Onsager's bound for 35 line charges in a round harmonic trap

35 classical line charges (or point vortices) move in a plane: 20 of kind A (charge q = 1, stiffness s = 1) and 15 of kind B (charge q = 1, stiffness s = 3). A pair at distance r has the energy −qq′ ln r, and the trap gives each particle qsρ²/2, where ρ is its distance from the centre. Enclose the lowest energy E₀.

Bounds are rounded outwards (lower ones down, upper ones up). Percentage gaps come from the printed bounds.

Onsager's idea is to smear each charge over a disc of radius a. By Newton's theorem that can only lower the repulsions, and it adds the self-energy q²(1/8 − ½ ln a). The result is a charged fluid, whose energy is convex in its density, so it can't lie below the fluid's equilibrium.

The fluid. A layer that encloses the charge y balances at ρ² = y/s, and adds (y/2)(1 − ln(y/s)) per unit charge, whose integral is y²(3/8 − ¼ ln(y/s)). Stiffer kinds lie inside, with empty gaps between them.
kind | y | ρ | energy
B | 0 to 15 | 0 to 2.236 | −6.156
A | 15 to 35 | 3.873 to 5.916 | −561.498
The total is −567.654.

Smearing also raises a particle's trap energy by (1/4)qsa². The two costs are least at a² = q/s, when the disc has the fluid's density, and then total q²(3/8 − ½ ln a). The table uses the unrounded a.
kind | a | cost each | cost in all
A | 1 | 0.375 | 7.500
B | 0.5774 | 0.64965 | 9.745
Subtracting 17.245 gives E₀ ≥ −584.899.

The best of 300 numerical descents gives −584.899 ≤ E₀ ≤ −584.409. Its particles lie at these ρ:
kind | fluid | crystal | 2a | median distance to the nearest particle of any kind
A | 3.87–5.92 | 10 at 4.82–4.83, 10 at 5.07–5.08 | 2.00 | 1.57
B | 0.00–2.24 | 4 at 0.71, 11 at 1.68–1.78 | 1.15 | 0.95

Overlapping discs account for 26.6% of the gap (uncertified, from unrounded values): 20 AA pairs within 2.00, the closest at 1.57 (21.9%) and 22 BB pairs within 1.15, the closest at 0.94 (4.7%). The rest is the smeared crystal's energy above the fluid's. Relative to Σq² = 35, the gap is 1.4%. Other shapes, each at its best size, do no better:
smearing | lower bound | gap
hollow rings | −586.59 | 6.2%
Gaussian clouds | −585.58 | 3.3%
discs of one radius, 0.734 | −586.20 | 5.1%